Is there a bond in the 11mπ state of LiH³⁺?

An electron in ℝ³ has H = −½Δ − 3/r_A − 1/r_B in atomic units, with A and B fixed R apart. In ξ = (r_A+r_B)/R and η = (r_B−r_A)/R, the level that becomes 11m in the united atom, 11mπ, has axial angular momentum m = 1, one node in ξ and 8 nodes in η. With its energy E(R), does W = E + 3/R have a well, or dip under its limit at infinite R?

Bounds are rounded outwards (lower ones down, upper ones up), with the well's depth rounded down and distances after "good to" up. The percentage comes from the printed numbers.

The levels 3pπ, 4dπ, … differ only in η nodes and never cross. At large R the first 8 go to A's n = 3 to 9 and B's n = 3, so 11mπ ends at −9/200 on A, with n = 10 and parabolic numbers n₁ = 1, n₂ = 7. There W ≈ −0.04500 + 2/R − 30/R² − 650/R³ (uncertified), which repels at long range through the charges 1 and 2 of the fragments.

With E = −2p²/R², 2r_Ar_B(H−E) is the sum of X = −∂(ξ²−1)∂ + 1/(ξ²−1) + p²(ξ²−1) − 4Rξ on ξ > 1 and Y = −∂(1−η²)∂ + 1/(1−η²) + p²(1−η²) − 2Rη on |η| < 1. X's second eigenvalue α and Y's ninth β grow with p and cancel at the level, so 11mπ lies above a trial energy exactly when α + β > 0 there. On Laguerre and Legendre series, X and Y are diagonal plus a sum of squares. Dropping the squares beyond a cut gives exact floors under α and β, and zeroing the coefficients beyond it gives ceilings.
An uncertified scan of the curve suggests three distances, and their energies the trial value W = −0.0315, where p² = 1.5R + 0.01575R²:
R = 60, p² ≈ 146.70: α ≥ −179 and β ≥ 184, so α + β ≥ 5.
R = 80, p² ≈ 220.80: α ≤ −240.7 and β ≤ 240.4, so α + β ≤ −0.3.
R = 100, p² ≈ 307.50: α ≥ −301.9 and β ≥ 302.4, so α + β ≥ 0.5.
So W is under −0.0315 at 80 but above it at 60 and 100, and has a minimum between. Shorter cuts at N Laguerre and L Legendre terms show how many that takes:
N | L | W(60) ≥ | W(80) ≤ | W(100) ≥ | well? | time
3 | 14 | −0.04595 | −0.02701 | −0.10076 | undecided | 10 ms
3 | 16 | −0.03537 | −0.03009 | −0.06920 | undecided | 10 ms
3 | 18 | −0.03468 | −0.03122 | −0.05597 | undecided | 10 ms
4 | 20 | −0.02896 | −0.03161 | −0.04041 | undecided | 10 ms
4 | 23 | −0.02891 | −0.03162 | −0.03146 | yes | 20 ms
5 | 23 | −0.02860 | −0.03164 | −0.03132 | yes | 10 ms

Closer triples narrow it. W(76) is at least 2.0×10⁻⁵ under W(74) and 1.9×10⁻⁵ under W(78). W(75.8) is at least 2.8×10⁻⁷ under W(75.6) and 1.3×10⁻⁷ under W(76). So a minimum lies within 0.2 of 75.8, where W ≤ −0.031704.

Here are more enclosures along 11mπ. The kinetic energy T, and W's slope, which the virial theorem gives as −(W+T)/R from unrounded values, are uncertified.
R | E | W + 9/200 | T | slope
46 | [−0.0828, −0.0827] | [0.0274, 0.0276] | 0.0763 | −0.0013
61 | [−0.07820, −0.07819] | [0.01598, 0.01600] | 0.0537 | −0.00040
76 | [−0.07118, −0.07117] | [0.01329, 0.01331] | 0.0316 | 1.7×10⁻⁶
95 | [−0.06294, −0.06293] | [0.01363, 0.01365] | 0.0303 | 1.1×10⁻⁵
123 | [−0.05563, −0.05562] | [0.01376, 0.01378] | 0.0311 | 1.0×10⁻⁶
190 | [−0.05121, −0.05120] | [0.00957, 0.00959] | 0.0439 | −4.5×10⁻⁵

To cover the gaps between these points, note that the product RE falls as R grows, with slope −T. So a floor under E at R keeps W ≥ −0.0321 inwards as far as (RE + 3)/(−0.0321):
E(123) ≥ −0.05563 gives RW ≥ −3.84249, good to 119.8.
E(119.8) ≥ −0.05629 gives RW ≥ −3.743542, good to 116.7.
E(116.7) ≥ −0.05696 gives RW ≥ −3.647232, good to 113.7.
E(113.7) ≥ −0.05764 gives RW ≥ −3.553668, good to 110.8.
E(110.8) ≥ −0.05834 gives RW ≥ −3.464072, good to 108.
E(108) ≥ −0.05905 gives RW ≥ −3.3774, good to 105.3.
E(105.3) ≥ −0.05978 gives RW ≥ −3.294834, good to 102.7.
E(102.7) ≥ −0.06051 gives RW ≥ −3.214377, good to 100.2.
E(100.2) ≥ −0.06126 gives RW ≥ −3.138252, good to 97.8.
E(97.8) ≥ −0.06201 gives RW ≥ −3.064578, good to 95.5.
In all, 37 steps reach 0, the shortest 0.91 long at R = 74.6. W ≥ −0.03178 takes 87 steps (1.5 s). W ≥ −0.031715 takes 210 steps (3.6 s).

So the least W for R ≤ 123 is in [−0.031715, −0.031704], a gap of 2.4% of the depth 0.000468 that comes next. Leaving the well outwards costs at least 0.000468 hartree, as W(123) ≥ −0.031236. Its bottom is at least 0.013 above −9/200, so this well is only metastable.